A waveguide of width 4 with one bulge

x | 0 | 3 | 6 | 12 | 16 | 18 | 20 | 22
ceiling | 4 | 3 | 3 | 4 | 5 | 6 | 6 | 4
floor | 0 | 1 | 1 | 0 | −1 | −2 | −2 | 0

Two hard walls run straight between these heights, and level beyond them. Bound the eigenvalues λₙ of −∇² below the continuum.

Bounds are rounded outwards (lower ones down, upper ones up), and all levels with the potential V are rounded down. Gaps and percentages come from the printed numbers.

The continuum's edge is π²/16 = 0.6168503. A cross-section of width w costs at least V = π²/w², so the lowest level of −f″ + Vf is a lower bound. Trial states f(x) times the local transverse ground state instead see W = V + (π²(a² + ab + b²)/3 + (a − b)²/4)/w², where a and b are the floor's and ceiling's slopes. So every level of −f″ + Wf is an upper bound (Born–Huang).

x | w | a, b | Ww²
0 to 3 | 4 to 2 | 1/3, −1/3 | 28π²/27 + 1/9 = 10.35
3 to 6 | 2 | 0, 0 | π² = 9.870
6 to 12 | 2 to 4 | −1/6, 1/6 | 109π²/108 + 1/36 = 9.989
12 to 16 | 4 to 6 | −1/4, 1/4 | 49π²/48 + 1/16 = 10.14
16 to 18 | 6 to 8 | −1/2, 1/2 | 13π²/12 + 1/4 = 10.94
18 to 20 | 8 | 0, 0 | π² = 9.870
20 to 22 | 8 to 4 | 1, −1 | 4π²/3 + 1 = 14.16

At the energy edge − κ², the solution that decays on the left starts with f′/f = κ. By Sturm, a level lies lower exactly if f has a node or ends with f′/f < −κ. In unit steps, integrate with each step's least V at κ = 0.6, and with its largest W at κ = 0.52. The integration carries unrounded values.

to x | w there | least V | f′/f | largest W | f′/f
1 | 10/3 | 0.617 | 0.600 | 0.931 | 0.704
2 | 8/3 | 0.888 | 0.751 | 1.455 | 1.003
3 | 2 | 1.388 | 1.021 | 2.587 | 1.467
4 | 2 | 2.467 | 1.459 | 2.467 | 1.457
5 | 2 | 2.467 | 1.485 | 2.467 | 1.456
6 | 2 | 2.467 | 1.487 | 2.467 | 1.456
7 | 7/3 | 1.813 | 1.266 | 2.497 | 1.466
8 | 8/3 | 1.388 | 1.086 | 1.835 | 1.240
9 | 3 | 1.097 | 0.942 | 1.405 | 1.053
10 | 10/3 | 0.888 | 0.823 | 1.110 | 0.903
11 | 11/3 | 0.734 | 0.722 | 0.899 | 0.777
12 | 4 | 0.617 | 0.634 | 0.743 | 0.668
13 | 9/2 | 0.487 | 0.534 | 0.634 | 0.578
14 | 5 | 0.395 | 0.441 | 0.501 | 0.467
15 | 11/2 | 0.326 | 0.355 | 0.406 | 0.360
16 | 6 | 0.274 | 0.275 | 0.335 | 0.256
17 | 7 | 0.201 | 0.171 | 0.304 | 0.169
18 | 8 | 0.154 | 0.055 | 0.223 | 0.035
19 | 8 | 0.154 | −0.049 | 0.154 | −0.165
20 | 8 | 0.154 | −0.163 | 0.154 | −0.450
21 | 6 | 0.154 | −0.324 | 0.393 | −0.725
22 | 4 | 0.274 | −0.453 | 0.885 | −0.695

The first ends above −0.6 with no node, so no level is below 0.2568. The second ends below −0.52, so λ₁ ≤ 0.3465. These and finer steps give these levels, where with V only the first is a bound:

step | levels with V | with W
1 | 0.2623, 0.4927 | 0.3448, 0.6168494
1/4 | 0.2782, 0.5216 | 0.3159, 0.5779
1/32 | 0.2837, 0.5312 | 0.3089, 0.5663

Cutting off a lead 1.5 widths down with a Robin wall of coefficient κ leaves a tail that costs at least its threshold minus κ². So λₙ is at least the smaller of that and the cut region's n-th level, which finite elements bound by Lehmann–Goerisch. The same functions, with tails that decay at the rate κ, give upper bounds. Binding is the edge minus the upper bound.

n | κ | lower | upper | binding/edge | gap/binding
1 | 0.5604 | 0.302686 | 0.302688 | 50.9% | 0.00064%
2 | 0.248 | 0.555322 | 0.555325 | 9.97% | 0.0049%

Neumann cuts at x = 0 and 22 leave level 3 at or above 0.7955, so exactly two levels lie below the edge. Of the binding energies of the first two, in steps of 1/32, V gives 106% and 139%, and W gives 98% and 82%.